Masses 1, 1, 2 and 2 with charges 1, 3, 1 and 2 in a 3D trap, at coupling 0.2

In the 3D continuum (ħ = 1), with no exchange symmetry imposed,
H = p₁²/2 + p₂²/2 + p₃²/4 + p₄²/4 + r₁²/2 + 3r₂²/2 + r₃²/2 + r₄² + 0.6/r₁₂ + 0.2/r₁₃ + 0.4/r₁₄ + 0.6/r₂₃ + 1.2/r₂₄ + 0.4/r₃₄.
Bound the lowest energy E.

Final and intermediate bounds are rounded outwards (lower ones down, upper ones up), with their coefficients rounded in the safe direction. Gaps come from the printed bounds.

1. No repulsion. Dropping the positive repulsion leaves independent oscillators, so E ≥ (3/2)(1 + √3 + √2/2 + 1) ≥ 6.658.

2. Tangents. By convexity in r², g/r ≥ 3g/(2d) − gr²/(2d³):
d = 1.7: 0.6/r₁₂ ≥ 0.5294 − 0.123r₁₂²/2
d = 2: 0.2/r₁₃ ≥ 0.15 − 0.025r₁₃²/2
d = 1.7: 0.4/r₁₄ ≥ 0.3529 − 0.082r₁₄²/2
d = 1.6: 0.6/r₂₃ ≥ 0.5625 − 0.147r₂₃²/2
d = 1.5: 1.2/r₂₄ ≥ 1.2 − 0.356r₂₄²/2
d = 1.5: 0.4/r₃₄ ≥ 0.4 − 0.119r₃₄²/2
The potential is then at least 3.1948 + Σ Kᵢⱼrᵢ·rⱼ/2, with K = [0.77, 0.123, 0.025, 0.082; 0.123, 2.374, 0.147, 0.356; 0.025, 0.147, 0.709, 0.119; 0.082, 0.356, 0.119, 1.443].

3. A sum of squares. For symmetric B and the mass matrix M, Σ ‖(∇ⱼ + (Br)ⱼ)ψ‖²/(2mⱼ) ≥ 0 says that the kinetic energy plus r·BM⁻¹Br/2 is at least (3/2)Σ Bᵢᵢ/mᵢ. B = [0.86, 0.05, 0.01, 0.04; 0.05, 1.53, 0.07, 0.15; 0.01, 0.07, 1.16, 0.08; 0.04, 0.15, 0.08, 1.67] leaves
K − BM⁻¹B = [0.02705, 0.00015, 0.0055, 0.0063; 0.00015, 0.0169, −0.0072, −0.00355; 0.0055, −0.0072, 0.028, −0.0051; 0.0063, −0.00355, −0.0051, 0.02125],
which is diagonally dominant, hence nonnegative. Dropping it, E ≥ 3.1948 + (3/2)(0.86 + 1.53 + 1.16/2 + 1.67/2) ≥ 8.902.

4. A Gaussian trial state. In exp(−r·Cr/20), ⟨pᵢ²⟩ = 0.15Cᵢᵢ, and each Cartesian component has the covariance 5C⁻¹. A component of rᵢⱼ has the variance σ² = 5(C⁻¹ᵢᵢ + C⁻¹ⱼⱼ − 2C⁻¹ᵢⱼ), and ⟨1/rᵢⱼ⟩ = √(2/π)/σ. Take C = [8, 1, 0, 1; 1, 15, 1, 2; 0, 1, 11, 1; 1, 2, 1, 16], whose leading minors are 8, 119, 1301, 20255, with C⁻¹ = [2569, −154, 27, −143; −154, 1389, −112, −157; 27, −112, 1861, −104; −143, −157, −104, 1301]/20255.
Kinetic energy: 0.075(8 + 15 + 11/2 + 16/2) = 2.7375
Trap: (15/2)(2569 + 3·1389 + 1861 + 2·1301)/20255 ≤ 4.1468
Repulsion: √(8102/π)·(0.6/√4266 + 0.2/√4376 + 0.4/√4156 + 0.6/√3474 + 1.2/√3004 + 0.4/√3370) ≤ 2.9139
So E ≤ 2.7375 + 4.1468 + 2.9139 ≤ 9.799.

Result: 8.902 ≤ E ≤ 9.799. The gap is 28.6% of the trial energy's rise above step 1, 3.141.

Second case. With no exchange symmetry imposed,
H = p₁²/2 + p₂²/2 + p₃²/4 + p₄²/4 + r₁²/2 + 3r₂²/2 + r₃²/2 + r₄² + 1.5/r₁₂ + 0.5/r₁₃ + 1/r₁₄ + 1.5/r₂₃ + 3/r₂₄ + 1/r₃₄.

1. No repulsion. As in the last case.

2. Tangents. By convexity in r², g/r ≥ 3g/(2d) − gr²/(2d³):
d = 1.9: 1.5/r₁₂ ≥ 1.1842 − 0.219r₁₂²/2
d = 2: 0.5/r₁₃ ≥ 0.375 − 0.063r₁₃²/2
d = 2: 1/r₁₄ ≥ 0.75 − 0.125r₁₄²/2
d = 1.8: 1.5/r₂₃ ≥ 1.25 − 0.258r₂₃²/2
d = 1.7: 3/r₂₄ ≥ 2.6470 − 0.611r₂₄²/2
d = 2: 1/r₃₄ ≥ 0.75 − 0.125r₃₄²/2
The potential is then at least 6.9562 + Σ Kᵢⱼrᵢ·rⱼ/2, with K = [0.593, 0.219, 0.063, 0.125; 0.219, 1.912, 0.258, 0.611; 0.063, 0.258, 0.554, 0.125; 0.125, 0.611, 0.125, 1.139].

3. A sum of squares. B = [0.75, 0.1, 0.04, 0.06; 0.1, 1.35, 0.13, 0.29; 0.04, 0.13, 1.02, 0.07; 0.06, 0.29, 0.07, 1.44] leaves
K − BM⁻¹B = [0.0179, −0.0023, −0.0025, 0.0064; −0.0023, 0.029, 0.00205, 0.00015; −0.0025, 0.00205, 0.01285, −0.0012; 0.0064, 0.00015, −0.0012, 0.01205],
which is diagonally dominant, hence nonnegative. Dropping it, E ≥ 6.9562 + (3/2)(0.75 + 1.35 + 1.02/2 + 1.44/2) ≥ 11.951.

4. A Gaussian trial state. Take C = [7, 1, 0, 1; 1, 13, 2, 4; 0, 2, 8, 1; 1, 4, 1, 12], whose leading minors are 7, 90, 692, 7390, with C⁻¹ = [1075, −65, 25, −70; −65, 657, −139, −202; 25, −139, 963, −36; −70, −202, −36, 692]/7390.
Kinetic energy: 0.075(7 + 13 + 8/2 + 12/2) = 2.25
Trap: (15/2)(1075 + 3·657 + 963 + 2·692)/7390 ≤ 5.4733
Repulsion: √(2956/π)·(1.5/√1862 + 0.5/√1988 + 1/√1907 + 1.5/√1898 + 3/√1753 + 1/√1727) ≤ 6.1049
So E ≤ 2.25 + 5.4733 + 6.1049 ≤ 13.829.

Result: 11.951 ≤ E ≤ 13.829. The gap is 26.2% of the trial energy's rise above step 1, 7.171.

Third case. With no exchange symmetry imposed,
H = p₁²/2 + p₂²/2 + p₃²/4 + p₄²/4 + r₁²/2 + 3r₂²/2 + r₃²/2 + r₄² + 3/r₁₂ + 1/r₁₃ + 2/r₁₄ + 3/r₂₃ + 6/r₂₄ + 2/r₃₄.

1. No repulsion. Dropping the positive repulsion leaves independent oscillators, so E ≥ (3/2)(1 + √3 + √2/2 + 1) ≥ 6.65.

2. Tangents. By convexity in r², g/r ≥ 3g/(2d) − gr²/(2d³):
d = 2.1: 3/r₁₂ ≥ 2.142 − 0.324r₁₂²/2
d = 2: 1/r₁₃ ≥ 0.75 − 0.125r₁₃²/2
d = 2.1: 2/r₁₄ ≥ 1.428 − 0.216r₁₄²/2
d = 2: 3/r₂₃ ≥ 2.25 − 0.375r₂₃²/2
d = 2: 6/r₂₄ ≥ 4.5 − 0.75r₂₄²/2
d = 2: 2/r₃₄ ≥ 1.5 − 0.25r₃₄²/2
The potential is then at least 12.57 + Σ Kᵢⱼrᵢ·rⱼ/2, with K = [0.335, 0.324, 0.125, 0.216; 0.324, 1.551, 0.375, 0.75; 0.125, 0.375, 0.25, 0.25; 0.216, 0.75, 0.25, 0.784].

3. A sum of squares. B = [0.53, 0.17, 0.09, 0.13; 0.17, 1.18, 0.22, 0.41; 0.09, 0.22, 0.58, 0.18; 0.13, 0.41, 0.18, 1.07] leaves
K − BM⁻¹B = [0.0127, −0.00325, 0.0021, −0.00025; −0.00325, 0.02145, −0.0006, 0.00495; 0.0021, −0.0006, 0.0091, −0.0004; −0.00025, 0.00495, −0.0004, 0.01035],
which is diagonally dominant, hence nonnegative. Dropping it, E ≥ 12.57 + (3/2)(0.53 + 1.18 + 0.58/2 + 1.07/2) ≥ 16.37.

4. A Gaussian trial state. Take C = [5, 2, 1, 1; 2, 12, 2, 4; 1, 2, 6, 2; 1, 4, 2, 10], whose leading minors are 5, 56, 312, 2604, with C⁻¹ = [568, −80, −64, −12; −80, 268, −46, −90; −64, −46, 484, −72; −12, −90, −72, 312]/2604.
Kinetic energy: 0.075(5 + 12 + 6/2 + 10/2) = 1.875
Trap: (15/2)(568 + 3·268 + 484 + 2·312)/2604 ≤ 7.143
Repulsion: √(1041.6/π)·(3/√996 + 1/√1180 + 2/√904 + 3/√844 + 6/√760 + 2/√940) ≤ 10.504
So E ≤ 1.875 + 7.143 + 10.504 ≤ 19.53.

Result: 16.37 ≤ E ≤ 19.53. The gap is 24.5% of the trial energy's rise above step 1, 12.88.